Handy–Bessis bounds for the well x⁴ − 0.5x³ + x²

A particle on the whole line has H = ½p² + V, with V = x⁴ − 0.5x³ + x² and ħ = m = 1. Bound the lowest level, E₀.

Bounds, including derived ones, are rounded outwards (lower ones down, upper ones up). Widths come from the printed numbers.

The lowest state has no node, so μₜ = ∫xᵗψ dx are the moments of a positive measure. For a test function h, (H − E)h = R with
  R = −0.5h″ + (x⁴ − 0.5x³ + x² − E)h.
At E = E₀, ∫Rψ dx = 0. Taking h = xᵗ gives
  μₜ₊₄ − 0.5μₜ₊₃ + μₜ₊₂ − Eμₜ − 0.5t(t − 1)μₜ₋₂ = 0
With μ₀ = 1, in terms of E, μ₁, μ₂ and μ₃,
  μ₄ = E − μ₂ + 0.5μ₃
  μ₅ = 0.5E + Eμ₁ − 0.5μ₂ − 0.75μ₃
  μ₆ = 1 − 0.75E + 0.5Eμ₁ + 0.75μ₂ + Eμ₂ − 0.875μ₃
  μ₇ = (8 − 14E + 48μ₁ − 12Eμ₁ + 14μ₂ + 8Eμ₂ + 5μ₃ + 16Eμ₃)/16

Their Hankel matrix must be positive. For instance,
  μ₂μ₄ − μ₃² = Eμ₂ − μ₂² + 0.5μ₂μ₃ − μ₃² ≥ 0
  μ₄μ₆ − μ₅² = E − E² − 0.5E²μ₁ − μ₂ + 2Eμ₂ + E²μ₂ + 0.5μ₃ − 0.5Eμ₃ − E²μ₁² + 0.5Eμ₁μ₂ + 1.75Eμ₁μ₃ − μ₂² − Eμ₂² + 0.5μ₂μ₃ + 0.5Eμ₂μ₃ − μ₃² ≥ 0
Where that fails, some h has R > 0, which the integral above forbids at E₀. At E = 0.6,
  h = x⁴ − 4x² + 6.4
  h″ = 12x² − 8
  R = x⁸ − 0.5x⁷ − 3x⁶ + 2x⁵ + 1.8x⁴ − 3.2x³ + 2.8x² + 0.16
R is positive, with minimum 0.16 at x = 0. As h > 0 too, the local energy E + R/h exceeds E, and E₀ > 0.6 (Barta).
At E = 1,
  h = x⁶ − 0.2x⁵ − 8x⁴ + 1.7x³ + 23.7x² − 3.3x − 24.3
  h″ = 30x⁴ − 4x³ − 96x² + 10.2x + 47.4
  R = x¹⁰ − 0.7x⁹ − 6.9x⁸ + 5.5x⁷ + 13.85x⁶ − 13.25x⁵ − 5.95x⁴ + 9.15x³ − 1.8x + 0.6
R is positive, with minimum 0.23 at x ≈ 0.347. Here h changes sign at x ≈ −1.40 and 1.57. Kept only where h < 0, so that hR < 0, the test function is a trial state of energy below E, so E₀ < 1.
The table has the best bounds found as more moments are used, each with an exactly checked h. Diagonalization guides the search for E. The interval's width is relative to the first excitation energy, E₁ − E₀ ≈ 2.10.

moments up to | matrix size | E₀ | width | seconds
x⁴ | 3 | ≥ −0.1 | — | 0.02
x⁶ | 4 | ≥ −0.1 | — | 0.03
x⁸ | 5 | ≥ 0.71 | — | 0.03
x¹⁰ | 6 | [0.72, 0.97] | 0.12 | 0.04
x¹² | 7 | [0.884, 0.952] | 0.032 | 0.05
x¹⁴ | 8 | [0.897, 0.939] | 0.020 | 0.06
x¹⁶ | 9 | [0.897, 0.919] | 0.010 | 0.06
x²⁰ | 11 | [0.9116, 0.91310] | 7.1×10⁻⁴ | 0.08
x²⁴ | 13 | [0.91276, 0.91298] | 1.0×10⁻⁴ | 0.1
x²⁸ | 15 | [0.9128285, 0.912854] | 1.2×10⁻⁵ | 0.2
x³² | 17 | [0.9128314, 0.9128334] | 9.5×10⁻⁷ | 0.2
x⁴⁰ | 21 | [0.91283263, 0.91283266] | 1.4×10⁻⁸ | 0.4

Any positive factor may multiply both the measure and the test function, which changes the recursion. With moments up to x¹², and factors scaled to the diagonalized state's size:

factor | E₀ | width
exp(−0.4x²) | [0.880, 0.922] | 0.020
exp(−x²) | [0.9106, 0.920] | 0.0045
exp(−3x²) | [−18.4, 1.01] | 9.2

With the factor exp(−x²),
  R = −0.5h″ + 2xh′ + (x⁴ − 0.5x³ − x² + 1 − E)h
  μₜ₊₄ − 0.5μₜ₊₃ − μₜ₊₂ + [(2t + 1) − E]μₜ − 0.5t(t − 1)μₜ₋₂ = 0
At E = 0.9,
  h = x⁶ − x⁵ − 7x⁴ + 5x³ + 6.1x² + 7.3x + 61.2
  h′ = 6x⁵ − 5x⁴ − 28x³ + 15x² + 12.2x + 7.3
  h″ = 30x⁴ − 20x³ − 84x² + 30x + 12.2
  R = x¹⁰ − 1.5x⁹ − 7.5x⁸ + 9.5x⁷ + 22.7x⁶ − 10.85x⁵ − 20.25x⁴ + 2.6x³ + 5.81x² + 0.33x + 0.02
R is positive, with minimum 0.015 at x ≈ −0.0291. Also h > 0, so E₀ > 0.9.
At E = 0.95,
  h = x⁴ − 0.6x³ − 0.5x² − x − 8
  h′ = 4x³ − 1.8x² − x − 1
  h″ = 12x² − 3.6x − 1
  R = x⁸ − 1.1x⁷ − 1.2x⁶ − 0.15x⁵ + 1.05x⁴ + 1.37x³ − 0.025x² − 0.25x + 0.1
R is positive, with minimum 0.060 at x ≈ 0.230. Here h changes sign at x ≈ −1.53 and 2.04, so E₀ < 0.95.

moments up to | E₀ with this factor | width | seconds
x⁴ | ≥ 0.47 | — | 0.01
x⁶ | [0.78, 1.21] | 0.20 | 0.02
x⁸ | [0.79, 0.940] | 0.071 | 0.02
x¹⁰ | [0.904, 0.924] | 0.0095 | 0.03
x¹² | [0.9106, 0.920] | 0.0045 | 0.03
x¹⁴ | [0.9113, 0.91316] | 8.9×10⁻⁴ | 0.04
x¹⁶ | [0.91267, 0.91294] | 1.3×10⁻⁴ | 0.07
x²⁰ | [0.912816, 0.9128369] | 1.0×10⁻⁵ | 0.09
x²⁴ | [0.91283220, 0.9128339] | 8.1×10⁻⁷ | 0.1
x²⁸ | [0.91283260, 0.91283267] | 3.3×10⁻⁸ | 0.1

Together, these bounds put E₀ in [0.91283263, 0.91283266].

Perturbation theory about the oscillator 2x², whose lowest state is exp(−x²), multiplies that state by 1 + h₁ + h₂ + …, with
  h₁ = (6x + 3x² + 4x³ − 6x⁴)/48
  h₂ = (−720x + 945x² − 420x³ + 645x⁴ − 528x⁵ + 140x⁶ − 240x⁷ + 180x⁸)/23040
Its partial sums, of the terms as rounded, compare with the best bounds on E₀ as follows.

order | energy term | sum | (sum − nearer bound)/(E₁ − E₀)
0 and 1 | 0.9375 | 0.9375 | 0.012
2 | −21/512 ≈ −0.0410 | 0.8965 | −0.0078
3 | 39/1024 ≈ 0.0381 | 0.9346 | 0.010
4 | −3867/65536 ≈ −0.0590 | 0.8756 | −0.018
5 | 7599/65536 ≈ 0.1160 | 0.9916 | 0.038
6 | ≈ −0.2754 | 0.7162 | −0.094

Let E* be the lowest level for V = x⁴ − 0.25x³ + x². With test functions exp(−x²) h,
  R = −0.5h″ + 2xh′ + (x⁴ − 0.25x³ − x² + 1 − E)h
  μₜ₊₄ − 0.25μₜ₊₃ − μₜ₊₂ + [(2t + 1) − E]μₜ − 0.5t(t − 1)μₜ₋₂ = 0
  μ₄ = −1 + E + μ₂ + 0.25μ₃
  μ₅ = (−4 + 4E − 48μ₁ + 16Eμ₁ + 4μ₂ + 17μ₃)/16
  μ₆ = (−4 + 68E − 48μ₁ + 16Eμ₁ − 252μ₂ + 64Eμ₂ + 33μ₃)/64
At E = 0.76,
  h = x² + x + 17
  h′ = 2x + 1
  h″ = 2
  R = x⁶ + 0.75x⁵ + 15.75x⁴ − 5.25x³ − 12.76x² + 2.24x + 3.08
R is positive, with minimum 0.28 at x ≈ −0.571. Also h > 0, so E* > 0.76.
At E = 0.95,
  h = x⁴ − 0.3x³ − 0.5x² − 0.5x − 8
  h′ = 4x³ − 0.9x² − x − 0.5
  h″ = 12x² − 1.8x − 1
  R = x⁸ − 0.55x⁷ − 1.425x⁶ − 0.075x⁵ + 0.675x⁴ + 0.685x³ − 0.025x² − 0.125x + 0.1
R is positive, with minimum 0.041 at x ≈ −0.769. Here h changes sign at x ≈ −1.64 and 1.89, so E* < 0.95.
Moments up to x²⁸ put E* in [0.92295709, 0.92295715], and E* − E₀ in [0.01012443, 0.01012452].